Quantum Max Cut on a graph with 7 vertices and 12 edges

On 7 qubits, hᵢⱼ = (1 − SWAPᵢⱼ)/2 projects on a singlet. Bound the top eigenvalue λ of Σ hᵢⱼ over the 12 edges 1–2, 2–3, 2–4, 3–4, 3–5, 3–6, 4–5, 4–6, 4–7, 5–6, 5–7, 6–7.

Bounds are rounded outwards (lower ones down, upper ones up). Percentages come from the printed bounds, and the share of λ that the matching achieves is rounded down.

Any state's score bounds λ from below. A maximum cut, {1,3,4,7} | {2,5,6}, misses 3–4, 4–7, 5–6, and scores 9/2 as a product state. Singlets on the matching 2–4, 3–6, 5–7 leave 1/4 on the other edges, and score 3 + 9/4 = 5.25.

From above, a star of d edges has Σh ≤ (d+1)/2, so the positive parts of 2⟨h⟩ − 1 form a fractional matching. Its dual, yᵢ + yⱼ ≥ 1 with y = 1 on {2} and 1/2 on {3…7} (0 elsewhere), gives λ ≤ (12 + 3.5)/2 = 7.75.

Squares of Hermitian operators are nonnegative, and expand by h² = h and {hᵢⱼ, hᵢₖ} = (hᵢⱼ + hᵢₖ − hⱼₖ)/2. Images are under (5 6).
  (7 − 4(h₁₂ + h₂₄) − 3h₂₃)² = 49 − 26(h₁₂ + h₂₄) − 21h₂₃ − 6(h₁₃ + h₃₄) − 8h₁₄, weight 32
  (4 − h₂₃ − 2(h₃₄ + h₃₅ + h₃₆))² = 16 − 4h₂₃ − 7(h₃₄ + h₃₅ + h₃₆) − (h₂₄ + h₂₅ + h₂₆) − 2(h₄₅ + h₄₆ + h₅₆), weight 51
  (9 − 5(h₃₅ + h₄₅ + h₅₆ + h₅₇))² = 81 − 27.5(h₃₅ + h₄₅ + h₅₆ + h₅₇) − 12.5(h₃₄ + h₃₆ + h₃₇ + h₄₆ + h₄₇ + h₆₇), weight 13, 2 images
  (5 − 3(h₄₇ + h₅₇ + h₆₇))² = 25 − 12(h₄₇ + h₅₇ + h₆₇) − 4.5(h₄₅ + h₄₆ + h₅₆), weight 14
  (3 − 2(h₄₅ + h₄₇ + h₅₇))² = 9 − 6(h₄₅ + h₄₇ + h₅₇), weight 32, 2 images
The weighted sum is ≥ 0, with constant 32×49 + 51×16 + 2×13×81 + 14×25 + 2×32×9 = 5416. Dropping non-edges, each coefficient of −h should reach 877:
  1–2: 32×26 = 832, short by 45
  2–3: 32×21 + 51×4 = 876, short by 1
  2–4: 32×26 + 51×1 = 883
  3–4: 32×6 + 51×7 + 2×13×12.5 = 874, short by 3
  3–5, 3–6: 51×7 + 13×27.5 + 13×12.5 = 877
  4–5, 4–6: 51×2 + 13×27.5 + 13×12.5 + 14×4.5 + 32×6 = 877
  4–7: 2×13×12.5 + 14×12 + 2×32×6 = 877
  5–6: 51×2 + 2×13×27.5 + 14×4.5 = 880
  5–7, 6–7: 13×27.5 + 13×12.5 + 14×12 + 32×6 = 880
Since h ≤ 1, λ ≤ (5416 + 49)/877 < 6.2315.

Diagonalization certifies 5.91605 ≤ λ ≤ 5.91606. Measured from the lower end, the stars are 31% off and these squares 5.3%. At level k of a hierarchy, a semidefinite program finds the best sum of squares of degree-k polynomials in Paulis or swaps:
  Pauli level 1 (16 moments): λ ≤ 7.5474, 28% off
  swap level 1 (81 moments): λ ≤ 6.0025, 1.5% off
  Pauli level 2 (81 moments): λ ≤ 5.9647, 0.82% off
  swap level 2 (141 moments, 0.7 s): λ ≤ 5.91606, <0.001% off

Uncertified ⟨h⟩ at swap level 1 (in brackets, the top eigenstate), for one edge of each symmetry class: 0.74 (0.69) on 1–2, 0.52 (0.58) on 2–3, 0.63 (0.68) on 2–4, 0.21 (0.01) on 3–4, 0.65 (0.66) on 3–5, 0.48 (0.57) on 4–5, 0.28 (0.04) on 4–7, 0.10 (0.00) on 5–6, 0.64 (0.73) on 5–7. The relaxation puts 7.679 on the 21 pairs within {1…7}, where a total spin ≥ 1/2 allows (7 − 1)(7 + 3)/8 = 7.5. That constraint alone gives 5.9508, closing 60% of the gap. Summed before rounding, the relaxation puts 4.120 on 3–4, 3–5, 3–6, 4–5, 4–6, 4–7, 5–6, 5–7, 6–7, whose top eigenvalue is ≈ 4.000. That constraint alone gives 5.9622, closing 47% of the gap.

Total spin 7/2 scores 0. For each lower total spin S, the top eigenvalue, and its bound from swap level 1 with ⟨hS²⟩ = S(S+1)⟨h⟩ imposed:
  S = 5/2, irrep [6,1], dimension 7 − 1 = 6: 3.031; bound 3.031
  S = 3/2, irrep [5,2], dimension 21 − 7 = 14: 4.868; bound 4.909
  S = 1/2, irrep [4,3], dimension 35 − 21 = 14: 5.916; bound 5.947
Only S = 1/2 has a bound reaching λ.

By the printed squares alone, the matching achieves 5.25/6.2315 ≥ 84.2% of λ.